Rydberg blockade on a 7×2 array, at detuning Δ = 1

14 atoms sit on a square grid of spacing 1:
  1  2
  3  4
  5  6
  7  8
  9 10
 11 12
 13 14
A radius of 2.1 blockades 41 pairs. No such pair may be doubly excited. In units of half the Rabi frequency, H = −Σ σˣᵢ − Δk on the allowed configurations, where k counts excited atoms and Δ = 1. Bound the lowest energy E₀.

Bounds, including those on Hψ/ψ, ⟨k⟩ and the cliques' levels, are rounded outwards (lower ones down, upper ones up). Widths come from the printed bounds.

Keeping the blockade only inside the cliques {1,3,4,5}, {2,6}, {7,8,9,10}, {11,12,13,14} enlarges the space, which can only lower the energy. Each clique is then a superatom whose drive grows as √size, with lowest level −(1 + √(1 + 4×4))/2 > −2.562 and −(1 + √(1 + 4×2))/2 = −2, so E₀ ≥ −3×2.562 − 2 = −9.686.

Off-diagonal elements are ≤ 0, so E₀ ≥ min Hψ/ψ for any ψ > 0 (Barta). The N(k) configurations with k excitations leave at most F(k) atoms free to be excited. Take ψ = 0.7ᵏ. Then Hψ/ψ (last column) is lowest for an excited set that leaves the most free:
k | N | such a set | its free atoms | F | −k/0.7 − k − 0.7F ≥
0 | 1 | {} | {1…14} | 14 | −9.8
1 | 14 | {1} | {6…14} | 9 | −8.73
2 | 50 | {1,6} | {9,11,12,13,14} | 5 | −8.36
3 | 38 | {1,6,9} | {14} | 1 | −7.99
4 | 2 | {1,6,9,14} | {} | 0 | −9.72
So this ψ gives E₀ ≥ −9.80. From above, ψ = 0.6ᵏ weights the rows by N×0.36ᵏ ≈ 1, 5.04, 6.48, 1.77, 0.0336. The unrounded weights give ⟨k⟩ ≥ 1.637, so E₀ ≤ −(1 + 2/0.6)⟨k⟩ ≤ −7.09.

Now let ψ be any function of k. Barta gives E₀ ≥ −8.44 if every ratio r(k) = ψ(k+1)/ψ(k) has F(k)r(k) ≤ 8.44 − k − k/r(k−1). Rounding each down:
  r(0) = 8.44/14 → 0.602
  r(1) = (8.44 − 1 − 1/0.602)/9 → 0.642
  r(2) = (8.44 − 2 − 2/0.642)/5 → 0.664
  r(3) = (8.44 − 3 − 3/0.664)/1 → 0.921
and finally 8.44 − 4 − 4/0.921 ≈ 0.097 ≥ 0. This is a tridiagonal eigenproblem with squared off-diagonals (k+1)F(k) = 14, 18, 15, 4. Rayleigh's upper bound replaces F(k) by its mean (k+1)N(k+1)/N(k), giving 14, 2²×50/14 ≈ 14.3, 3²×38/50 ≈ 6.84, 4²×2/38 ≈ 0.842.

Or each excited atom brings its own factor:
atoms | neighbours | factor | true occupation ≈
1, 2, 13, 14 | 1: {2,3,4,5} | 0.78 | 0.24
3, 4, 11, 12 | 3: {1,2,4,5,6,7} | 0.49 | 0.05
5, 6, 9, 10 | 5: {1,3,4,6,7,8,9} | 0.78 | 0.13
7, 8 | 7: {3,5,6,8,9,10,11} | 0.49 | 0.10
Of the 105 configurations, none is worse than the first of these three:
  none excited, all free: −8×0.78 − 6×0.49 ≥ −9.180
  {2,5,10,13} excited, none free: −4 − 4/0.78 ≥ −9.129
  {3,8,11} excited, none free: −3 − 3/0.49 ≥ −9.123
So E₀ ≥ −9.180, against −9.80 with one factor.

Barta's and Rayleigh's bounds, each optimized separately, with parameters counted after symmetry and widths relative to the 3.345 that driving provably gains below −4:
  ψ(k), from the two tridiagonal eigenvalues (4 parameters): [−8.4314, −7.1577], 38%
  a factor per excited atom (4 parameters): [−9.1465, −7.2288], 57%
  × a function of k (7 parameters): [−8.1973, −7.2683], 28%
  × a factor per free atom (11 parameters): [−7.5331, −7.3355], 5.9%
  × pair factors at distance 2 in the blockade graph (16 parameters): [−7.4120, −7.3394], 2.2%
  eigenvector (all 105 configurations): [−7.3451, −7.3450]

Elsewhere ψ(k) gives [−2.82, −2.66] at Δ = −4, [−6.58, −5.67] at Δ = 0, [−10.82, −9.21] at Δ = 2 and [−80.21, −80.04] at Δ = 20. For large Δ the ends approach −4Δ − 4/Δ and −4Δ − 0.842/Δ.